Vibrational levels v = 0 to 9 of ¹³⁹La³⁴S

The ²Σ⁺ state of ¹³⁹La³⁴S, not rotating and with electron spin ignored, is modelled in cm⁻¹ on the whole line by

H = −1.044 d²/dx² + V, V = 45530y² + 3800y³ + 2300y⁴ − 900y⁵, y = 1 − e⁻ˣ < 1.

Here x = 1.3(r − 2.412) for a bond length r in Å, and the reduced mass 27.294 u gives the kinetic coefficient K = 1.044. V was fitted to B3LYP/def2-TZVPP energies from 2.17 to 2.76 Å (rms error 1 cm⁻¹ about its unrounded minimum) and made to keep a single well outside that range; the rounded numbers define H.

Enclose the eigenvalues E₀ < … < E₉. Could a single Morse curve have these 10 levels? All claims are about this model, not about experiment.

Bounds, including derived ones and any figure marked "at least", are rounded outwards (lower ones down, upper ones up). Unless stated otherwise, widths and differences come from the printed numbers.

A lower bound on E₉ from a trial function needs one on E₁₀ first. The Morse curve M = 44800(y + 0.0036)² − 22 lies under V, since V − M ≈ 21.42 − 322.6y + 730y² + 3800y³ + 2300y⁴ − 900y⁵ is never negative for y ≤ 1 (Sturm's theorem). Its levels, 434.0901(v + ½) − 1.044(v + ½)² − 22, are lower bounds by the min–max principle: E₀ ≥ 194.7, E₁ ≥ 626.7, E₂ ≥ 1056.7, E₃ ≥ 1484.5, E₄ ≥ 1910.2, E₅ ≥ 2333.9, E₆ ≥ 2755.4, E₇ ≥ 3174.9, E₈ ≥ 3592.3, E₉ ≥ 4007.6 and E₁₀ ≥ 4420.8.

As trial functions take φ_v = exp(−(209.36 − v)x − 209.4e⁻ˣ) L_v^(418.72 − 2v)(418.8e⁻ˣ), with L a Laguerre polynomial. They are the eigenfunctions of a Morse curve close to 45778(y + 0.0022)², and their mean energies ε and variances σ² are rational. Kato's inequalities, ε − σ²/(β − ε) ≤ E_v ≤ ε + σ²/(ε − α) for E_(v−1) ≤ α < ε < β ≤ E_(v+1), pass each level's best bound so far to its neighbour. Going down, the first step is 4065.691 − 426.0/(4420.8 − 4065.691) for E₉. Going up from E₀ ≤ 217.99, the first step is 652.240 + 180.8/434.25 for E₁.

v | ε | σ² | lower | upper
0 | 217.984 | 73.42 | 217.81 | 217.99
1 | 652.240 | 180.8 | 651.82 | 652.66
2 | 1084.820 | 220.6 | 1084.30 | 1085.34
3 | 1515.722 | 215.3 | 1515.22 | 1516.23
4 | 1944.942 | 186.6 | 1944.50 | 1945.38
5 | 2372.476 | 155.9 | 2372.10 | 2372.85
6 | 2798.321 | 144.3 | 2797.98 | 2798.67
7 | 3222.475 | 172.2 | 3222.06 | 3222.89
8 | 3644.932 | 259.5 | 3644.31 | 3645.55
9 | 4065.691 | 426.0 | 4064.49 | 4066.71

Lehmann's method uses all functions at once: if (H − λ)(H − 4420.8) is negative on a j-dimensional space, at least j levels lie between λ and 4420.8, and as at most 10 lie below that, E_(10−j) > λ. Take exp(−(200.36 + k)x − 209.4e⁻ˣ) for k = 0, …, N − 1, which span φ₀ to φ₉ at N = 10. With Ritz values from above, the widths for some of the levels, in parts per million of the fundamental (434.3 cm⁻¹), are as follows. The first row is the table above, and the others are taken before rounding. Only the first row's time includes optimizing the exponents.

functions | E₀ | E₁ | E₄ | E₇ | E₈ | E₉ | time
one each | 410 | 1900 | 2000 | 1900 | 2900 | 5100 | 900 ms
N = 10 | <0.001 | <0.001 | 0.0096 | 230 | 500 | 2000 | 10 ms
N = 14 | <0.001 | <0.001 | <0.001 | <0.001 | 0.14 | 1.7 | 20 ms
N = 18 | <0.001 | <0.001 | <0.001 | <0.001 | <0.001 | <0.001 | 20 ms

For v = 3, 4 and 5, ε is provably below E_v (by up to 0.041), so the mean alone would have been a false upper bound. The best of these enclosures for ¹³⁹La³⁴S, rounded outwards, are:

v | E_v | E_v − 2E_(v−1) + E_(v−2)
0 | [217.81677, 217.81678] | –
1 | [652.16235, 652.16236] | –
2 | [1084.80740, 1084.80741] | [−1.70055, −1.70051]
3 | [1515.74870, 1515.74871] | [−1.70377, −1.70373]
4 | [1944.98303, 1944.98304] | [−1.70699, −1.70695]
5 | [2372.50722, 2372.50723] | [−1.71016, −1.71012]
6 | [2798.31809, 2798.31810] | [−1.71334, −1.71330]
7 | [3222.41250, 3222.41251] | [−1.71648, −1.71644]
8 | [3644.78730, 3644.78731] | [−1.71963, −1.71959]
9 | [4065.43940, 4065.43941] | [−1.72272, −1.72268]

A Morse spectrum has equal second differences, so these levels are not one. Extrapolating it from the lowest three gives 36E₂ − 63E₁ + 28E₀ for v = 9. That lies in [4065.7072, 4065.7086], and is too high by at least 0.26 cm⁻¹.

Gaps and ratios use the printed bounds unless stated. Intermediate decimals and uncertified values are each rounded from full precision.